Limits on short-range order in an alloy on the ABC-stacked triangular lattice

The infinite ABC-stacked triangular lattice consists of the integer points (x, y, z) with x − y ≡ z mod 3, with metric R² = x² + xy + y² + 4z². A fraction θ of the sites hold solute atoms (n = 1), and the rest host atoms (n = 0). Each symmetry class of pairs has a mean P = ⟨nᵢnⱼ⟩ and a Warren–Cowley parameter α = (P − θ²)/(θ − θ²).

class | R² | example | pairs per site
1 | 3 | (0,0,0) to (1,1,0) | 3
2 | 5 | (0,0,0) to (1,0,1) | 3
4 | 9 | (0,0,0) to (3,0,0) | 3

Bound α₄ from both sides, over all arrangements with (θ, α₁, α₂) = (1/2, 0.3, −0.35), (1/3, −0.4, 0.05), (1/4, −0.05, −0.05), (1/6, 0.05, 0.4) or (1/5, −0.1, −0.25).

An inequality that holds in every state of a small cluster can be averaged over all the cluster's symmetry images. That makes it a linear constraint on the moments (θ, P₁, P₂, P₄) in any configuration, periodic or not. Below, a, b, c, … are the values on a cluster's sites, in order, and brackets give the classes of their pairs. Coexisting domains of periodic structures attain any weighted mean of their moments.

For (1/2, 0.3, −0.35), P = (1 + α)/4.
On the equilateral triangle a (2,−1,0), b (0,0,0), c (1,1,0) [all pairs in class 1], the integer N = a+b+c has ⟨N⟩ = 3θ and ⟨N²⟩ = 3θ + 6P₁, so (N−1)(N−2) ≥ 0 gives L₁ = 1 − 3θ + 3P₁ ≥ 0.
P₁ = (3θ + L₁ − 1)/3 ≥ 1/6, so α₁ ≥ −1/3. Let I be solute atoms only where y ≡ 0 mod 3 (3-site cell, space group C2/m), with moments (1/3, 0, 1/9, 1/3). Let II be host atoms only where y ≡ 0 mod 3 (3-site cell, space group C2/m), with moments (2/3, 1/3, 4/9, 2/3). The mixture (1/2) I + (1/2) II attains it.
On (0,0,0), (1,1,0) [in class 1], L₂ = ⟨b(1−a)⟩ = θ − P₁ ≥ 0.
P₁ = θ − L₂ ≤ 1/2, so α₁ ≤ 1. Let III be the pure host, with moments (0, 0, 0, 0). Let IV be the pure solute, with moments (1, 1, 1, 1). The mixture (1/2) III + (1/2) IV attains it.

Now fix α₁ = 0.3, so that P₁ = 13/40.
On the triangle a (0,0,0), b (1,1,0), c (1,0,1) [ab in class 1; ac, bc in 2], (a+b+c−1)(a+b+c−2) ≥ 0 gives L₃ = 1 − 3θ + P₁ + 2P₂ ≥ 0.
P₂ = (3θ + L₃ − 1 − P₁)/2 ≥ 7/80, so α₂ ≥ −13/20. Let V be solute atoms only where y ≡ 0 mod 2 (2-site cell, space group P2/m), with moments (1/2, 1/6, 1/6, 1/6). Let VI be solute atoms only where z ≡ 0 mod 2 (2-site cell, space group R-3m), with moments (1/2, 1/2, 0, 1/2). The mixture (21/40) V + (19/40) VI attains it.
On the sites of L₃, (a+b−c)(a+b−c−1) ≥ 0 gives L₄ = θ + P₁ − 2P₂ ≥ 0.
P₂ = (θ + P₁ − L₄)/2 ≤ 33/80, so α₂ ≤ 13/20. Let VII be solute atoms only where x + z ≡ 0 mod 2 (2-site cell, space group C2/m), with moments (1/2, 1/6, 1/3, 1/6). The mixture (19/80) III + (21/40) VII + (19/80) IV attains it.

Now fix α₂ = −0.35, so that P₁ = 13/40 and P₂ = 13/80.
On (0,0,0), (3,0,0), (0,3,0) [all pairs in class 4], (a+b+c−1)(a+b+c−2) ≥ 0 gives L₅ = 1 − 3θ + 3P₄ ≥ 0.
P₄ = (3θ + L₅ − 1)/3 ≥ 1/6, so α₄ ≥ −1/3. Let VIII be solute atoms only where x + 2y + z ≡ 0, 1 mod 4 (4-site cell, space group C2/m), with moments (1/2, 1/3, 1/12, 1/6). Let IX be solute atoms only where x + 2y − z ≡ 0, 1 mod 4 (4-site cell, space group C2/m), with moments (1/2, 1/3, 5/12, 1/6). The mixture (1/20) V + (29/40) VIII + (9/40) IX attains it.
On (0,0,0), (3,0,0) [in class 4], L₆ = ⟨b(1−a)⟩ = θ − P₄ ≥ 0.
P₄ = θ − L₆ ≤ 1/2, so α₄ ≤ 1. The mixture (1/30) III + (17/80) I + (53/120) VI + (5/16) II attains it. These bounds on α₄ span 67% of a lone pair's range, −1 to 1.

For (1/3, −0.4, 0.05), P = (1 + 2α)/9, so P₁ = 1/45 and P₂ = 11/90.
On the rhombus a (2,−1,0), b (0,0,0), c (3,0,0), d (1,1,0) [ab, ac, ad, bd, cd in 1; bc in 4], N = a+b+c+d has ⟨N⟩ = 4θ and ⟨N²⟩ = 4θ + 10P₁ + 2P₄, so (N−1)(N−2) ≥ 0 gives L₇ = 1 − 4θ + 5P₁ + P₄ ≥ 0.
P₄ = 4θ + L₇ − 1 − 5P₁ ≥ 2/9, so α₄ ≥ 1/2. Let X be solute atoms only at (0,0,0), with periods (2,0,−1), (2,−2,1), (0,2,1) (4-site cell, space group R-3m), with moments (1/4, 0, 0, 0). Let XI be solute atoms only at (0,0,0), with periods (1,0,1), (3,−2,−1), (1,2,−1) (4-site cell, space group C2/m), with moments (1/4, 0, 1/12, 0). The mixture (2/15) X + (2/15) XI + (3/5) I + (2/15) VII attains it.
P₄ = θ − L₆ ≤ 1/3, so α₄ ≤ 1. The mixture (8/135) III + (79/90) I + (1/135) VI + (1/18) II attains it. These bounds on α₄ span 33% of a lone pair's range, −1/2 to 1. They rule out α₄ = 0.

For (1/4, −0.05, −0.05), P = (1 + 3α)/16, so P₁ = 17/320 and P₂ = 17/320.
Trivially P₄ ≥ 0, so α₄ ≥ −1/3. Let XII be solute atoms only where 4x + 2y − z ≡ 0 mod 9 (3-site cell, space group C2/m), with moments (1/3, 1/9, 0, 0). Let XIII be solute atoms only where x + 2y − z ≡ 0 mod 9 (3-site cell, space group C2/m), with moments (1/3, 1/9, 2/9, 0). The mixture (51/320) III + (29/80) X + (153/640) XII + (153/640) XIII attains it.
P₄ = θ − L₆ ≤ 1/4, so α₄ ≤ 1. Let XIV be solute atoms only where 2x + z ≡ 0 mod 6 (6-site cell, space group C2/m), with moments (1/6, 0, 0, 1/6). The mixture (61/320) III + (9/40) XIV + (153/320) I + (17/160) VI attains it. These bounds on α₄ span 100% of a lone pair's range, −1/3 to 1.

For (1/6, 0.05, 0.4), P = (1 + 5α)/36, so P₁ = 5/144 and P₂ = 1/12.
Trivially P₄ ≥ 0, so α₄ ≥ −1/5. The mixture (7/16) III + (1/4) XI + (1/32) XII + (9/32) XIII attains it.
On a (0,0,0), b (1,1,0), c (−1,2,0), d (0,3,0), e (1,0,1), f (0,2,1), add these lines, whose means follow the arrows:
  a + d + e + f → 4θ
  bc + bd + cd + ef → 4P₁
  −(ae + be + bf + cf) − 2df → −6P₂
  −2ad → −2P₄
  af − ce → 0, in a further class 3, with R² = 8
Over 2⁶ states the least sum is 0, so L₈ = 2θ + 2P₁ − 3P₂ − P₄ ≥ 0.
P₄ = 2θ + 2P₁ − 3P₂ − L₈ ≤ 11/72, so α₄ ≤ 9/10. Let XV be solute atoms only where y ≡ 0, 1 mod 4 (4-site cell, space group P2/c), with moments (1/2, 1/6, 1/3, 1/3). The mixture (29/48) III + (1/4) I + (1/12) XV + (1/16) II attains it. These bounds on α₄ span 92% of a lone pair's range, −1/5 to 1.

For (1/5, −0.1, −0.25), P = (1 + 4α)/25, so P₁ = 3/125 and P₂ = 0.
Trivially P₄ ≥ 0, so α₄ ≥ −1/4. The mixture (34/125) III + (64/125) X + (27/125) XII attains it.
On a (0,0,0), b (1,1,0), c (−1,2,0), d (0,3,0), e (1,0,1), f (−1,1,1), g (0,2,1), add:
  2a − (b + c + e + f + g) → −3θ
  bc + bd + cd + ef + eg + fg → 6P₁
  3dg + ae + af + be + bg + cf + cg → 9P₂
  −3ad → −3P₄
  bf + ce − 2ag → 0, in class 3
Over 2⁷ states the least sum is −1, so L₉ = 1 − 3θ + 6P₁ + 9P₂ − 3P₄ ≥ 0.
P₄ = (1 − 3θ + 6P₁ + 9P₂ − L₉)/3 ≤ 68/375, so α₄ ≤ 53/60. Let XVI be solute atoms only where y + 2z ≡ 0 mod 4 (4-site cell, space group C2/m), with moments (1/4, 0, 0, 1/12). Let XVII be solute atoms only where 2x + z ≡ 0, 2 mod 6 (6-site cell, space group C2/m), with moments (1/3, 1/6, 0, 1/3). The mixture (93/125) XIV + (14/125) XVI + (18/125) XVII attains it. These bounds on α₄ span 91% of a lone pair's range, −1/4 to 1.

The searches whose results were kept took 0.1 s, with candidate clusters and inequalities already listed.